Ground-state bootstrap of two coupled Kerr oscillators

Bosonic modes a and b have, with no cut-off on the number of quanta,
  H = a†²a² − a†a + b†²b² − b†b + (a†b + b†a) + (a†b† + ab).
Bound its lowest eigenvalue E₀ on both sides.

Bounds, including derived ones, are rounded outwards (lower ones down, upper ones up). Widths and growth factors come from the printed numbers, and keep two significant digits.

Means are taken in a ground state, averaged over (a, b) → (−a, −b), (a, b) → (b, a) and complex conjugation, so they are real. The equations of motion are
  [a, H] = 2a†a² − a + b† + b
  [b, H] = 2b†b² + a† + a − b
Stationarity, ⟨[O, H]⟩ = 0, gives
  O = a²: 4⟨a†a³⟩ + 2⟨ab⟩ + 2⟨b†a⟩ = 0
  O = ab: 2⟨a†a²b⟩ + 2⟨b†ab²⟩ + ⟨a²⟩ + ⟨a†a⟩ − 2⟨ab⟩ + ⟨b²⟩ + ⟨b†b⟩ + 1 = 0
No operator lowers the ground energy, so ⟨O†[H, O]⟩ ≥ 0:
  O = a: −2⟨a†²a²⟩ + ⟨a†a⟩ − ⟨ab⟩ − ⟨b†a⟩ ≥ 0
  O = a†: 2⟨a†²a²⟩ + 3⟨a†a⟩ + ⟨ab⟩ + ⟨b†a⟩ − 1 ≥ 0
  O = a†a: −⟨ab⟩ − ⟨b†a⟩ ≥ 0
  O = a†b: 2⟨a†²b†a²b⟩ − 2⟨a†b†²ab²⟩ − ⟨a†a²b⟩ − ⟨a†b†a²⟩ + 4⟨a†b†ab⟩ + ⟨b†ab²⟩ + ⟨b†²ab⟩ − 2⟨b†²b²⟩ − 2⟨ab⟩ − ⟨b†a⟩ ≥ 0

For a short certificate, H equals −6.45 + v†Gv, where the positive pivots of G's Gaussian elimination show that it is a sum of squares:
  v = (b², ab, a², b†b, b†a, a†b, a†a, 1), G = [0.478, 0.136, 0.051, 0, 0, 0.154, −0.104, 0; 0.136, 0.237, 0.136, −0.154, 0.104, 0.104, −0.154, 1; 0.051, 0.136, 0.478, −0.104, 0.154, 0, 0, 0; 0, −0.154, −0.104, 0.522, 0.083, −0.219, −0.2745, −0.839; 0, 0.104, 0.154, 0.083, 0.156, −0.051, −0.219, 0.417; 0.154, 0.104, 0, −0.219, −0.051, 0.156, 0.083, 0.417; −0.104, −0.154, 0, −0.2745, −0.219, 0.083, 0.522, −0.839; 0, 1, 0, −0.839, 0.417, 0.417, −0.839, 6.45], pivots ≈ 0.48, 0.20, 0.40, 0.40, 0.013, 0.0060, 0.015, 0.061
So E₀ ≥ −6.45.

By themselves, squares O†O with O above degree 2 add nothing, since their leading terms can't cancel. They count in the rows that impose both ⟨O†O⟩ ≥ 0 and ⟨O†[H, O]⟩ ≥ 0. The table has the least and greatest ⟨H⟩ that the constraints allow, for all O up to a degree, from exactly checked semidefinite duals. The width between them is relative to 1.16, the best upper bound's gain over the best coherent state, whose energy is about −4.5.

constraints | free moments | lower | upper | width | seconds
squares only | 15 | −5.812 | none | — | 0.05
both, degree 2 | 21 | −5.805 | −1.991 | 3.3 | 0.1
both, degree 3 | 44 | −5.717 | −4.866 | 0.73 | 0.3
both, degree 4 | 78 | −5.661805 | −5.631 | 0.027 | 2
both, degree 5 | 125 | −5.66173154 | −5.6600 | 0.0015 | 12

A trial state with 30 oscillator states a mode gives E₀ ≤ −5.66173153. With constraints left out at degree 4, each bound's distance from the opposite end of the best interval, [−5.66173154, −5.66173153], grows by the factor in brackets:

restriction | lower | upper
O above degree 2 only annihilates | −5.756 (×1300) | −3.893 (×58)
O above degree 2 has at most one creation operator | −5.689 (×370) | −5.326 (×11)
no O above degree 2 mixes modes | −5.691 (×400) | −4.106 (×51)
⟨O†[H, O]⟩ ≥ 0 only to degree 3, stationarity kept | −5.661805 (×1.0) | −5.631 (×1.0)
⟨O†O⟩ only to degree 3 | −5.686 (×330) | −5.557 (×3.4)

With ⟨H⟩ at most the trial state's energy, the constraints bound other means, beside uncertified values.

mean of | certified at degree 4 | an optimum with squares only
a†a | [1.75689, 1.75744] | 1.78
a†²a² | [2.1532, 2.1545] | 2.11
a†² + a² | [2.49880, 2.49939] | 2.48
a†b + b†a | [−3.0861, −3.0839] | −3.15
a†b† + ab | [−3.3710, −3.3694] | −3.32
a†b†ab | [3.2082, 3.2095] | 3.20

The best coherent state, rounded to a = −1.2 and b = 1.2, gives E₀ ≤ −4.492. The ratio ⟨a†²a²⟩/⟨a†a⟩² is in [0.6971, 0.6981], so the number distribution is narrower than Poisson's. The covariance of a†a and b†b is positive, in [0.1196, 0.1229].